Local energies for the transverse-field Ising model on the complete bipartite graph of 3 + 3 sites

The bonds ⟨ij⟩ are 1–4, 1–5, 1–6, 2–4, 2–5, 2–6, 3–4, 3–5, 3–6. With Pauli matrices, H = Σ J ZᵢZⱼ − Σ h Xᵢ. Enclose the lowest eigenvalue E₀ for
  (a) J = −1; h = 1
  (b) J = −1; h = 2
  (c) J = 1; h = 4

Bounds are rounded outwards (lower ones down, upper ones up). Percentages come from the rounded numbers as printed.

(a) No off-diagonal element is positive, so by Perron–Frobenius some ground state is nonnegative and has every symmetry. Up to the site permutations (1 4 2 5 3 6) and (1 2), and flipping all spins, the amplitudes (with their weights) are ψ₁ on ↑↑↑↑↑↑ (2), ψ₂ on ↓↑↑↑↑↑ (12), ψ₃ on ↓↓↑↑↑↑ (12), ψ₄ on ↓↑↑↓↑↑ (18), ψ₅ on ↓↓↓↑↑↑ (2), ψ₆ on ↓↓↑↓↑↑ (18). The weight w counts the configurations that share an amplitude. H is symmetric for the squared norm Σ wψ², and ⟨H⟩ = Σ wψ(Hψ)/Σ wψ². On the amplitudes, H acts as
  (Hψ)₁ = −9ψ₁ − 6ψ₂
  (Hψ)₂ = −ψ₁ − 3ψ₂ − 2ψ₃ − 3ψ₄
  (Hψ)₃ = −2ψ₂ + 3ψ₃ − ψ₅ − 3ψ₆
  (Hψ)₄ = −2ψ₂ − ψ₄ − 4ψ₆
  (Hψ)₅ = −6ψ₃ + 9ψ₅
  (Hψ)₆ = −2ψ₃ − 4ψ₄ + ψ₆
The row sums are −15, −9, −3, −7, 3, −5, so E₀ ≥ −15 (Gershgorin).

For any positive ψ, the lowest level is a weighted average of the entry-by-entry ratios Hψ/ψ, as the overlap of ψ with that nonnegative ground state shows. So the least ratio is a lower bound (Barta), while ⟨H⟩ is an upper bound. ψ = (3, 1, 1, 1, 1, 1) gives Hψ = (−33, −11, −3, −7, 3, −5), with ratios −11, −11, −3, −7, 3, −5. The least gives E₀ ≥ −11, and ⟨H⟩ = (−198 − 132 − 36 − 126 + 6 − 90)/(18 + 12 + 12 + 18 + 2 + 18) = −36/5 = −7.2.

ψ = (20, 4, 1, 2, 1, 1) gives Hψ = (−204, −40, −9, −14, 3, −9), with ratios −10.2, −10, −9, −7, 3, −9. The least gives E₀ ≥ −51/5 = −10.2, and ⟨H⟩ = (−8160 − 1920 − 108 − 504 + 6 − 162)/(800 + 192 + 12 + 72 + 2 + 18) = −1356/137 ≤ −9.8978.

ψ = (80, 14, 3, 4, 1, 2) gives Hψ = (−804, −140, −26, −40, −9, −20), with ratios of about −10.05, −10, −8.67, −10, −9, −10. The least gives E₀ ≥ −10.05, and ⟨H⟩ = (−128640 − 23520 − 936 − 2880 − 18 − 720)/(12800 + 2352 + 108 + 288 + 2 + 72) ≤ −10.0316.

Hence −10.05 ≤ E₀ ≤ −10.0316, a gap of 1.8% of the trial energy's depth below the best unsymmetrized configuration (at −9). Numerically (uncertified) E₀ ≈ −10.0330, so the lower bound has 92% of the slack.

(b) Now
  (Hψ)₁ = −9ψ₁ − 12ψ₂
  (Hψ)₂ = −2ψ₁ − 3ψ₂ − 4ψ₃ − 6ψ₄
  (Hψ)₃ = −4ψ₂ + 3ψ₃ − 2ψ₅ − 6ψ₆
  (Hψ)₄ = −4ψ₂ − ψ₄ − 8ψ₆
  (Hψ)₅ = −12ψ₃ + 9ψ₅
  (Hψ)₆ = −4ψ₃ − 8ψ₄ + ψ₆
The row sums are −21, −15, −9, −13, −3, −11, so E₀ ≥ −21.

ψ = (6, 3, 2, 2, 1, 2) gives Hψ = (−90, −41, −20, −30, −15, −22), with ratios of about −15, −13.67, −10, −15, −15, −11. The least gives E₀ ≥ −15, and ⟨H⟩ = (−1080 − 1476 − 480 − 1080 − 30 − 792)/(72 + 108 + 48 + 72 + 2 + 72) = −2469/187 ≤ −13.2032.

ψ = (20, 8, 4, 5, 3, 4) gives Hψ = (−276, −110, −50, −69, −21, −52), with ratios −13.8, −13.75, −12.5, −13.8, −7, −13. The least gives E₀ ≥ −69/5 = −13.8, and ⟨H⟩ = (−11040 − 10560 − 2400 − 6210 − 126 − 3744)/(800 + 768 + 192 + 450 + 18 + 288) = −8520/629 ≤ −13.5453.

ψ = (88, 34, 15, 21, 8, 16) gives Hψ = (−1200, −464, −203, −285, −108, −212), with ratios of about −13.64, −13.65, −13.53, −13.57, −13.5, −13.25. The least gives E₀ ≥ −232/17 ≥ −13.6471, and ⟨H⟩ = (−211200 − 189312 − 36540 − 107730 − 1728 − 61056)/(15488 + 13872 + 2700 + 7938 + 128 + 4608) ≤ −13.5817.

Hence −13.6471 ≤ E₀ ≤ −13.5817, a gap of 1.4% of the trial energy's depth below the best unsymmetrized configuration (at −9). Numerically E₀ ≈ −13.5836, so the lower bound has 97% of the slack.

(c) Now
  (Hψ)₁ = 9ψ₁ − 24ψ₂
  (Hψ)₂ = −4ψ₁ + 3ψ₂ − 8ψ₃ − 12ψ₄
  (Hψ)₃ = −8ψ₂ − 3ψ₃ − 4ψ₅ − 12ψ₆
  (Hψ)₄ = −8ψ₂ + ψ₄ − 16ψ₆
  (Hψ)₅ = −24ψ₃ − 9ψ₅
  (Hψ)₆ = −8ψ₃ − 16ψ₄ − ψ₆
The row sums are −15, −21, −27, −23, −33, −25, so E₀ ≥ −33.

ψ = (2, 3, 4, 4, 6, 4) gives Hψ = (−54, −79, −108, −84, −150, −100), with ratios of about −27, −26.33, −27, −21, −25, −25. The least gives E₀ ≥ −27, and ⟨H⟩ = (−216 − 2844 − 5184 − 6048 − 1800 − 7200)/(8 + 108 + 192 + 288 + 72 + 288) = −5823/239 ≤ −24.3640.

ψ = (6, 8, 11, 8, 17, 9) gives Hψ = (−138, −184, −273, −200, −417, −225), with ratios of about −23, −23, −24.82, −25, −24.53, −25. The least gives E₀ ≥ −25, and ⟨H⟩ = (−1656 − 17664 − 36036 − 28800 − 14178 − 36450)/(72 + 768 + 1452 + 1152 + 578 + 1458) ≤ −24.5956.

ψ = (28, 39, 58, 42, 89, 48) gives Hψ = (−684, −963, −1418, −1038, −2193, −1184), with ratios of about −24.43, −24.69, −24.45, −24.71, −24.64, −24.67. The least gives E₀ ≥ −173/7 ≥ −24.7143, and ⟨H⟩ = (−38304 − 450684 − 986928 − 784728 − 390354 − 1022976)/(1568 + 18252 + 40368 + 31752 + 15842 + 41472) ≤ −24.6155.

Hence −24.7143 ≤ E₀ ≤ −24.6155, a gap of 0.63% of the trial energy's depth below the best unsymmetrized configuration (at −9). Numerically E₀ ≈ −24.6161, so the lower bound has over 99% of the slack.